Delsarte–Yudin and Cohn–Woo three-point bounds for 10 axes on ℝP⁷ with the frame potential (1 − r²)³

N = 10 undirected axes in ℝ⁸ act as classical particles. Two at an angle θ have the distance r = sin θ. The energy E sums (1 − r²)³ over all 45 pairs, and E₀ is its minimum.

Bounds are rounded outwards (lower ones down, upper ones up). The percentages that pairs and triples leave or close come from the printed bounds.

With t = cos²θ, a pair has f(t) = t³. The zonal polynomials of ℝP⁷ are P₁ = (8t − 1)/7, P₂ = (40t² − 20t + 1)/21, P₃ = (896t³ − 840t² + 180t − 5)/231, P₄ = (3840t⁴ − 5376t³ + 2240t² − 280t + 5)/429, … By the addition theorem, each structure factor S_k = 1 + (1/5) Σ_pairs P_k(t) is a sum of squares. For h = Σ c_k P_k,
E = 50 c₀ − 5 h(1) + Σ_pairs (f − h) + 5 Σ_(k≥1) c_k S_k,
so E₀ ≥ 50 c₀ − 5 h(1) if h ≤ f and c₁, c₂, … ≥ 0.

Where should h touch f? The uniform moments are ⟨t^j⟩ = 1/8, 3/80, … If S₁ to S_m vanished, a particle's 9 partners would have Σ t^j = 10⟨t^j⟩ − 1 = 1/4, −5/8, … up to j = m. Rule m, the Gauss or Radau quadrature for these sums, puts w partners at each root t of a polynomial. As f's derivatives are nonnegative, its Hermite interpolant there is an h ≤ f. Each has c_k ≥ 0, and proves E₀ ≥ 5 Σ w f. The last column is the rule's own 1 + Σ w P_(m+1)(t), which no real configuration can make negative. All entries are calculated from the unrounded t and w.
m | polynomial | t (w) | f(t) | lower bound | S_(m+1)
1 | 36t − 1 | 1/36 (9) | 2.143×10⁻⁵ | 0.000964 | 1.2
At m = 2, the rule has a root outside (0, 1). Rule 1 has S₃ = 0.98, S₄ = 0.98, S₅ = 1.0, S₆ = 0.97, S₇ = 1.0, and nothing negative up to k = 12, so by duality those degrees add nothing.

The tangent at t = 0.03 is, to 7 decimals,
h = 0.000027 + 0.0027(t − 0.03)
= −0.000054 + 0.0027t
= 0.0002835 + 0.0023625 P₁.
Here f − h = (t − 0.03)² f⁽²⁾(ξ)/2 ≥ 0, h(1) = 0.002646 and E₀ ≥ 0.00094.

Rule 1 needs equiangular axes with Σ_z (x·z)(z·y) = (5/4) x·y. Among the 8 triangles on a pair, positive minus negative products of cosines would number (−3/4)/√t = −4.5, so 1.75 would be positive, which isn't an integer. About one particle, each of its partners would see others at azimuthal cosines 0.143 (×1.75), −0.2 (×6.25), so (from the unrounded values) their structure factors on S⁶ would start 0, 0, 1.43, 1.2, 0.78, 1.

For three distinct particles x, y, z let u = x·y, v = x·z, p = y·z − uv and q = (1 − u²)(1 − v²). The zonal polynomials of the azimuths about x become Q₀ = 1, Q₁ = p, Q₂ = (7p² − q)/6, Q₃ = (3p³ − pq)/2, Q₄ = (33p⁴ − 18p²q + q²)/16, Q₅ = (143p⁵ − 110p³q + 15pq²)/48, … Averaged over triples, for i, j of the parity of k, M_k[i, j] = 8⟨u^i v^j Q_k⟩ + ⟨u^(i+j) (1 − u²)^k⟩ is positive semidefinite, by the same addition theorem, and the Gram determinant requires q ≥ p². A semidefinite program adds this up to total degree D, and interval arithmetic verifies its bound.
D | moments | nearest shells t (w) with w > 0.06, uncertified | lower bound | seconds
8 | 14 | 0.03 (9) | no gain | 0.4
12 | 33 | 0.03 (9) | no gain | 0.99
16 | 63 | 0.03 (9) | no gain | 1.5
20 | 107 | 0.03 (9) | no gain | 5.8

The best of 1000 numerical descents has, numerically, 2 kinds of site (6 + 4). Its pairs lie at t = 0.023 (×24), 0.030 (×6), 0.038 (×9), 0.043 (×6), where f = 1.276×10⁻⁵, 2.792×10⁻⁵, 5.627×10⁻⁵, 7.725×10⁻⁵ (at the unrounded t). Its verified energy gives 0.000964 ≤ E₀ ≤ 0.001444. Pairs alone leave 33% of the upper bound. Triples close 0% of that at D = 8, 0% at D = 12, 0% at D = 16 and 0% at D = 20, leaving 33%.